¹³⁸Ba in the g7/2–d5/2–d3/2–h11/2–s1/2 shell model with a contact force, spin 0

¹³⁸Ba is modelled as six protons outside an inert ¹³²Sn core, in the finite basis of the orbits 0g7/2, 1d5/2, 1d3/2, 0h11/2 and 2s1/2 at ε = 0, 1, 2.4, 2.8 and 3 MeV. They interact only through the contact force −C b³ δ(r₁ − r₂), for oscillator orbitals of length b, with C = 60 MeV. Bound E, the lowest of the 916 levels with spin I = 0 and either parity.

Bounds are rounded outwards (lower ones down, upper ones up). Gaps come from the printed numbers, and each set of other percentages is rounded to sum to 100%, counting any unlisted rest.

Some diagonal elements of the interaction V, in MeV:
g7/2–g7/2, J = 0, 2, 4, 6: −2.30, −0.55, −0.27, −0.13
g7/2–d5/2, J = 1…6: 0, −0.07, 0, −0.16, 0, −0.44
g7/2–d3/2, J = 2…5: −0.65, 0, −0.20, 0
d5/2–d5/2, J = 0, 2, 4: −2.10, −0.48, −0.20
d5/2–d3/2, J = 1…4: 0, −0.24, 0, −0.80
d3/2–d3/2, J = 0, 2: −1.40, −0.28
Between J = 0 pairs in g7/2, d5/2, d3/2, h11/2, s1/2, V ≈ [−2.30, −1.09, −0.89, −2.43, −0.55; −1.09, −2.10, −1.71, −1.26, −0.78; −0.89, −1.71, −1.40, −1.03, −0.64; −2.43, −1.26, −1.03, −2.84, −0.64; −0.55, −0.78, −0.64, −0.64, −1.92].

Average over all determinants of (g7/2)⁶. Pair counts times means of the unrounded V are 15·(−0.328) for g7/2–g7/2. With Σε = 0, this centroid, taken without regard to spin, is −4.92.

H is the sum over 15 pairs of V + (ε₁ + ε₂)/5, whose lowest eigenvalues are at least −6.236 (J = 0⁺), −1.762 (J = 2⁺), −1.545 (J = 0⁺) and −0.823 (J = 4⁺). So E ≥ 15·(−6.236) ≥ −93.54. By Yang's bound one pair state holds at most 6·28/(2·32) = 21/8 pairs, so filling the multiplets gives E ≥ (21/8)·(−6.236) + (99/8)·(−1.762) ≥ −38.18.

Minimizing ⟨H⟩ over two-body density matrices that obey necessary conditions gives a lower bound. Coupled to good angular momentum, the matrix has 160 entries, with ⟨I²⟩ = 0. D, Q and G require ⟨O†O⟩ ≥ 0 for O = aa, a†a† and a†a, and T1 and T2 require ⟨O†O + OO†⟩ ≥ 0 for a†a†a† and a†a†a, in blocks labelled by the rank and parity of O. Where a row's optimum clearly violates a block not yet imposed, one is named.
conditions | blocks, largest size | E ≥ | gap | violated eigenvalue | time
D | 17, 9 | −64.209 | 637% | G(1⁺): −0.96 | 50 ms
DQ | 34, 9 | −64.209 | 637% | G(1⁺): −0.96 | 0.1 s
DG | 37, 14 | −13.113 | 1.9% | T2(3/2⁺): −0.025 | 0.3 s
DQG | 54, 14 | −13.113 | 1.9% | T2(3/2⁺): −0.025 | 0.3 s
+T1 | 81, 37 | −13.113 | 1.9% | T2(3/2⁺): −0.025 | 2 s
+T2 | 112, 118 | −12.977 | 0.16% | – | 30 s
From above, seniority 0 (29 states, 40 ms) gives −12.957 and diagonalization in the better parity sector (31,124 states, 1 s) gives −12.964. So −12.977 ≤ E ≤ −12.964 MeV, with the lower bound from the +T2 row, whose own certificate isn't printed. Gaps to that upper bound are shares of 8.044 MeV, the trial state's gain below the centroid.

In the trial state, the DQG certificate's squares make up its gap of 0.149 MeV (D 74%, G 26%). Of its 20 G blocks, these matter most. Listed, from unrounded values, are the lowest eigenvalue at the DQ optimum, the MeV lost if the block is dropped, its squares' value in the trial state, and the main transitions in its leading square (where that is well determined).
block | eigenvalue | loss | value | transitions
(1⁺) | −0.96 | 4.2 | 0.002 | –
(5⁺) | −0.86 | 0.84 | 0.004 | 60% h11/2→h11/2, 16% g7/2→g7/2, 16% d5/2→g7/2
(3⁺) | −0.90 | 0.83 | 0.01 | 46% h11/2→h11/2, 23% d5/2→d5/2, 8% s1/2→g7/2
(2⁻) | −0.58 | 0.052 | 0.005 | 84% h11/2→g7/2, 16% g7/2→h11/2
(2⁺) | −0.92 | 0.011 | 0.004 | 29% d3/2→g7/2, 19% s1/2→d5/2, 17% d3/2→d5/2
(4⁻) | −0.34 | 0.0083 | 0.003 | 34% h11/2→g7/2, 21% h11/2→d3/2, 17% d3/2→h11/2
(6⁻) | −0.35 | 0.0068 | 0.005 | 56% h11/2→g7/2, 22% h11/2→d5/2, 6% g7/2→h11/2

The orbits' occupations (uncertified), and the number of pairs in the fullest J = 0 state:
optimum | g7/2 | d5/2 | d3/2 | h11/2 | s1/2 | pairs
DQ | 1.95 | 1.28 | 0.88 | 1.40 | 0.48 | 10.74
DQG | 3.39 | 1.17 | 0.39 | 0.93 | 0.12 | 2.40
+T1 | 3.39 | 1.17 | 0.39 | 0.93 | 0.12 | 2.40
+T2 | 3.29 | 1.23 | 0.40 | 0.96 | 0.12 | 2.42
seniority 0 | 3.26 | 1.24 | 0.41 | 0.96 | 0.13 | 2.43
diagonalization | 3.28 | 1.23 | 0.41 | 0.96 | 0.13 | 2.42

With ⟨H⟩ ≤ −12.96 added, the last rung proves that the lowest state has, on average, 3.10 to 3.48 nucleons in g7/2, 1.07 to 1.38 in d5/2, 0.32 to 0.49 in d3/2, 0.84 to 1.08 in h11/2 and 0.08 to 0.18 in s1/2. So g7/2 holds at least 2.52 fewer than the 6 of simple filling.